Eleven neutrons in the 0k17/2 shell with an attraction in J = 8 pairs alone: bounds on the lowest I = 63/2 level

Eleven neutrons occupy one j = 17/2 orbit, a finite basis of 18 states. In MeV,
H = −n₈,
where n_J counts the pairs of angular momentum J = 0, 2, …, 16. The lowest level thus has as many J = 8 pairs as its quantum numbers permit. Bound E, the lowest of the four levels with total spin I = 63/2.

Bounds are rounded outwards (lower ones down, upper ones up), and the certificate's collected terms down. Gaps and percentages come from the printed numbers.

⟨H⟩ depends only on the mean n_J ≥ 0, so minimizing it under any conditions that every state obeys bounds E from below. There are 11·10/2 = 55 pairs, so E ≥ 55·(−1) = −55. Written as a sum over pairs, I² fixes X = 6 n₂ + 20 n₄ + 42 n₆ + 72 n₈ + 110 n₁₀ + 156 n₁₂ + 210 n₁₄ + 272 n₁₆ at I(I + 1) + 11·9·j(j + 1) = 4095/4 + 31977/4 = 9018. These sum rules give −29.71, at n₈ = 29.71 and n₁₆ = 25.29.

The square of the rank-k multipole operator (k = 2, …, 17) can't be negative. Recoupled into pairs, it is G_k = 11 + 2 Σ R_k(J) n_J ≥ 0, with R_k(J) = −18{17/2 17/2 J; 17/2 17/2 k} (a 6j symbol). The seven holes form pairs too. In a channel of w = 2J + 1 states, reordering the operators counts h_J = n_J + w(1 − 2·11/18) ≥ 0 of them, so n₀ ≥ 2/9, n₂ ≥ 10/9, n₄ ≥ 2, n₆ ≥ 26/9, n₈ ≥ 34/9, n₁₀ ≥ 14/3, n₁₂ ≥ 50/9, n₁₄ ≥ 58/9 and n₁₆ ≥ 22/3. With v particles unpaired (the seniority), the quasi-spin Casimir gives n₀ = (11 − v)(9 − v)/36. Only v = 7 occurs here, so n₀ = 2/9.

Of these 26 inequalities the minimum violates 13. Each step imposes the violated one that raises the bound most. Only the closest runners-up are named, and bounds come from the unrounded minima.
1. G₇ ≈ 11 − 2 n₀ − 0.2706 n₂ + 0.8762 n₄ − 0.1587 n₆ − 0.5775 n₈ + 0.556 n₁₀ − 0.1241 n₁₂ − 0.1484 n₁₄ − 0.4522 n₁₆ is −17.6 there. Imposing G₇ ≥ 0 gives E ≥ −16.87, at n₈ ≈ 16.87, n₁₀ ≈ 15.85 and n₁₆ ≈ 22.28. In its place, G₄ (which was −33) would give −18.36, G₁₅ (which was −8.0) would give −22.80 and G₁₄ (which was −8.1) would give −25.88.
2. Imposing n₆ ≥ 26/9 gives E ≥ −14.47, at n₆ = 26/9, n₈ ≈ 14.47, n₁₀ ≈ 14.71 and n₁₆ ≈ 22.93. In its place, G₄ (which was −19) would give −15.07, G₁₄ (which was −7.6) would give −15.27 and n₁₂ ≥ 50/9 would give −15.28.
3. G₄ = 11 + (14212 n₀ + 9229 n₂ + 763 n₄ − 5474 n₆ − 5126 n₈ + 935 n₁₀ + 5489 n₁₂ + 440 n₁₄ − 6256 n₁₆)/7106 is −19.9 there. Imposing G₄ ≥ 0 gives E ≥ −12.55, at n₆ = 26/9, n₈ ≈ 12.55, n₁₀ ≈ 4.80, n₁₄ ≈ 32.10 and n₁₆ ≈ 2.66. In its place, n₁₂ ≥ 50/9 would give −12.88.
4. G₂ = 11 + (6460 n₀ + 5749 n₂ + 4195 n₄ + 2050 n₆ − 290 n₈ − 2285 n₁₀ − 3251 n₁₂ − 2360 n₁₄ + 1360 n₁₆)/3230 is −14.0 there. Imposing G₂ ≥ 0 gives E ≥ −10.36, at n₂ ≈ 1.55, n₄ ≈ 3.66, n₆ = 26/9, n₈ ≈ 10.35, n₁₄ ≈ 30.22 and n₁₆ ≈ 6.34. In its place, G₁₀ (which was −7.0) would give −11.12.
5. Imposing n₁₀ ≥ 14/3 gives E ≥ −9.83, at n₂ ≈ 2.74, n₄ ≈ 1.03, n₆ = 26/9, n₈ ≈ 9.82, n₁₀ = 14/3, n₁₄ ≈ 25.28 and n₁₆ ≈ 8.56. In its place, G₁₀ (which was −8.0) would give −9.95.
6. Imposing n₀ ≥ 2/9 gives E ≥ −9.73, at n₀ = 2/9, n₂ ≈ 2.297, n₄ ≈ 1.329, n₆ = 26/9, n₈ ≈ 9.721, n₁₀ = 14/3, n₁₄ ≈ 25.338 and n₁₆ ≈ 8.537. In its place, n₄ ≥ 2 would give −9.76.
7. G₁₀ ≈ 11 + 2 n₀ − 0.7074 n₂ + 0.1316 n₄ + 0.2212 n₆ − 0.3931 n₈ + 0.4317 n₁₀ − 0.3031 n₁₂ − 0.4883 n₁₄ − 0.0354 n₁₆ is −3.85 there. Imposing G₁₀ ≥ 0 gives E ≥ −9.67, at n₀ = 2/9, n₂ ≈ 0.816, n₄ ≈ 2.06, n₆ = 26/9, n₈ ≈ 9.67, n₁₀ = 14/3, n₁₂ ≈ 7.44, n₁₄ ≈ 14.95 and n₁₆ ≈ 12.28. In its place, n₄ ≥ 2 would give −9.68.
8. Imposing n₂ ≥ 10/9 gives E ≥ −9.62, at n₀ = 2/9, n₂ = 10/9, n₄ ≈ 1.68, n₆ = 26/9, n₈ ≈ 9.61, n₁₀ ≈ 5.22, n₁₂ ≈ 6.67, n₁₄ ≈ 15.44 and n₁₆ ≈ 12.16.
9. Imposing n₄ ≥ 2 gives E ≥ −9.50, at n₀ = 2/9, n₂ = 10/9, n₄ = 2, n₆ = 26/9, n₈ ≈ 9.49, n₁₀ ≈ 4.80, n₁₂ ≈ 6.97, n₁₄ ≈ 15.05 and n₁₆ ≈ 12.47.
Now all 26 hold, and G₂ and n₁₀ ≥ 14/3 are no longer tight. For a certificate, subtract the conditions with rounded multipliers, collect terms, and give all 55 pairs the lowest coefficient:
H ≥ H − 0.36233 G₇ − 0.87562 h₆ − 0.2865 G₄ − 0.57966 h₀ − 0.20466 G₁₀ − 0.68025 h₂ − 0.36948 h₄ − 0.0046347 (X − 9018)
≥ 36.5605 − 0.8374 n₀ − 0.8374 n₂ − 0.8374 n₄ − 0.8374 n₆ − 0.8374 n₈ − 0.8374 n₁₀ − 0.8374 n₁₂ − 0.8374 n₁₄ − 0.8374 n₁₆
≥ 36.5605 − 55·0.8374 ≥ −9.50.
Leaving out one group at a time, the linear program falls to −11.78 without the hole pairs, to −10.20 without the even-rank G_k and to −9.55 without the odd-rank G_k, and can spare seniority.

Trial states in this sector bound E from above. One of greatest G₂, with n_J ≈ 0.22, 1.62, 2.62, 4.10, 5.17, 6.81, 8.76, 11.20, 14.50, gives E ≤ −5.17. The best I = 63/2 vector in 15 determinants (20 ms), with n_J ≈ 0.22, 1.28, 2.39, 3.72, 5.80, 6.83, 9.92, 10.74, 14.10, gives E ≤ −5.80. The best vector's excess of 3.70 MeV over −9.50 comes from the certificate's terms (multiplier times value in the unrounded state), led by 0.36233·2.96 for G₇ (29%), 0.2865·3.13 for G₄ (24%), 0.20466·3.59 for G₁₀ (20%), 0.87562·0.830 for h₆ (20%) and 0.36948·0.391 for h₄ (4%).

For O of the form a†a†a† (T1) or a†a†a (T2), the three-body terms of O†O + OO† ≥ 0 cancel, which leaves 46 matrix conditions on the n_J, of size ≤ 9. Step 9 violates 20, above all T2 at rank 9/2. That one implies 182 n₀ − 12 n₂ + 38 n₄ + 40 n₆ − 29 n₈ + 62 n₁₀ + 6 n₁₂ − 26 n₁₄ − 12 n₁₆ ≥ 0, where step 9 has −258, and this cut alone gives −8.67. With all 46, a minimum (uncertified) has n_J ≈ 0.22, 1.11, 2.57, 3.14, 7.24, 6.53, 8.97, 10.79, 14.43.
conditions | E ≥ | gap | time
sum rules | −29.71 | 2391% | <1 ms
linear program | −9.50 | 370% | 4 ms
+ T1 | −8.72 | 292% | 30 ms
+ T2 | −7.24 | 144% | 0.1 s
Gaps to the upper bound are shares of the 1 MeV spread of the pair energies. So −7.24 ≤ E ≤ −5.80 MeV, with the lower bound from the T2 row, whose own certificate isn't printed.

Nearby spins have these numbers of levels, two lower bounds and upper bound.
I | levels | linear program | + T1, T2 | E ≤
55/2 | 11 | −10.61 | −8.19 | −7.00
57/2 | 10 | −10.35 | −7.97 | −6.39
59/2 | 7 | −10.07 | −7.74 | −6.41
61/2 | 6 | −9.79 | −7.50 | −6.37
63/2 | 4 | −9.50 | −7.24 | −5.80
65/2 | 4 | −9.20 | −6.98 | −6.11
67/2 | 2 | −8.87 | −6.70 | −5.72
69/2 | 2 | −8.51 | −6.41 | −5.01
A further trial vector, of unrestricted spin, puts the ground state at or below −9.37. Run on all 38 possible spins, listed or not, the linear program leaves I ≤ 63/2 for it, the least bound among the rest being −9.20 at I = 65/2. Adding T1 and T2 leaves I ≤ 41/2, the least bound among the rest being −9.34 at I = 43/2.